Random isotopes in a harmonic trellis lattice: the zero-point energy

Atoms of mass 1 on the infinite trellis lattice (the 3.3.3.4.4 tiling, of ladders joined by zigzag bonds) have one displacement x each. A site has 2 leg bonds, 1 rung bond and 2 zigzag bonds. A bond costs ½K(x_i − x_j)², with K = 4 (leg), 8 (rung) and 1 (zigzag), and each site has a tether 2x². Independently, with probability 1/3, each atom has its mass multiplied by 3.
Bound the quantum ground-state energy per atom, e, with ħ = 1.

Bounds and ranges, including those in percent, are rounded outwards (lower ends down, upper ends up). Gaps and other percentages come from the printed bounds.

Let ξ = 1 or 1/3 be the factor on an atom's inverse mass, so that ξ_k = ⟨ξᵏ⟩ = 7/9, 19/27, 55/81, 163/243. With D the force-constant matrix in mass-weighted coordinates, e = ½ tr √D per atom. This is 2.27512 to 2.27513 if every ξ = 1, and 1.31354 to 1.31355 if every ξ = 1/3. It is jointly concave in the ξ's and, as a trace norm, jointly convex in their square roots. By Jensen's inequality, the uniform crystal with ξ = 7/9 gives e ≤ 2.0065, and that with ξ = 0.738 ≤ ⟨√ξ⟩² gives e ≥ 1.9544. The latter is also the energy of two pure domains, up to rounding.

At most μ₀ = 1 mode per atom can have ω > 0. The moments μ_k = tr Dᵏ per atom are sums over closed walks on the atoms. Staying has the weight 22/m, and stepping along a bond −K/m. Using one atom j times brings a factor ξ_j:
μ₁ = 22ξ₁ = 154/9
μ₂ = 484ξ₂ + 98ξ₁² = 32390/81
μ₃ = 10648ξ₃ + 6468ξ₁ξ₂ − 24ξ₁³ = 2614420/243
μ₄ = 234256ξ₄ + 189728ξ₁ξ₃ + 99474ξ₂² + 7876ξ₁²ξ₂ + 4224ξ₁⁴ ≈ 311492.0

Now 2e sums ω over the modes, and μ_k sums ω²ᵏ. By Hölder's inequality, e ≤ ½√(μ₀μ₁) ≤ 2.0683 and e ≥ ½√(μ₁³/μ₂) ≥ 1.7698. Polynomials that are nonnegative for ω ≥ 0 and have no odd power beyond ω, summed over the modes, do better:
(ω − 3)²(ω − 5)²(ω² + 16ω + 79) = ω⁶ − 83ω⁴ + 3811ω² − 15360ω + 17775 ≥ 0, so 30720e ≤ 17775μ₀ + 3811μ₁ − 83μ₂ + μ₃, or e ≤ 1.9712.
ω(ω − 4)²(ω − 6)²(31ω³ + 620ω² + 4444ω + 12000) = 31ω⁸ − 3368ω⁶ + 137968ω⁴ − 3200256ω² + 6912000ω ≥ 0, so 13824000e ≥ 3200256μ₁ − 137968μ₂ + 3368μ₃ − 31μ₄, or e ≥ 1.8930.

Such polynomials with n double roots need the moments up to μ_2n, and the best roots are Gauss nodes. The moments are exact, from an expansion in the fluctuations of ξ with the listed number of terms.
n | μ_2n/μ_(2n−1) | terms | e ≥ | e ≤ | gap/upper bound | seconds from n − 1 to n
2 | 29.0 | 689 | 1.907 | 1.969 | 3.1% | 0.003
3 | 31.3 | 4419 | 1.9428 | 1.9589 | 0.82% | 0.009
4 | 32.6 | 25865 | 1.9518 | 1.9571 | 0.27% | 0.04
5 | 33.5 | 144369 | 1.95493 | 1.95670 | 0.090% | 0.3
6 | 34.1 | 787271 | 1.95598 | 1.95659 | 0.031% | 2
In all, 1.95598 ≤ e ≤ 1.95659.

The random mixture lies 0.07% to 0.11% above two pure domains, so zero-point motion strictly favours demixing. At other probabilities, with n = 5 or the domains for the lower bound:
probability | μ₁ | μ₂ | e ≥ | e ≤ | excess over domains
0.1 | 308/15 | 39476/75 | 2.17900 | 2.17984 | 0.001% to 0.041%
0.25 | 55/3 | 444.5 | 2.03507 | 2.03650 | 0.01% to 0.09%
0.5 | 44/3 | 2812/9 | 1.79439 | 1.79671 | 0.002% to 0.133%
0.75 | 11 | 1115/6 | 1.55393 (domains) | 1.55578 | at most 0.12%
0.9 | 8.8 | 112.48 | 1.40969 (domains) | 1.41064 | at most 0.067%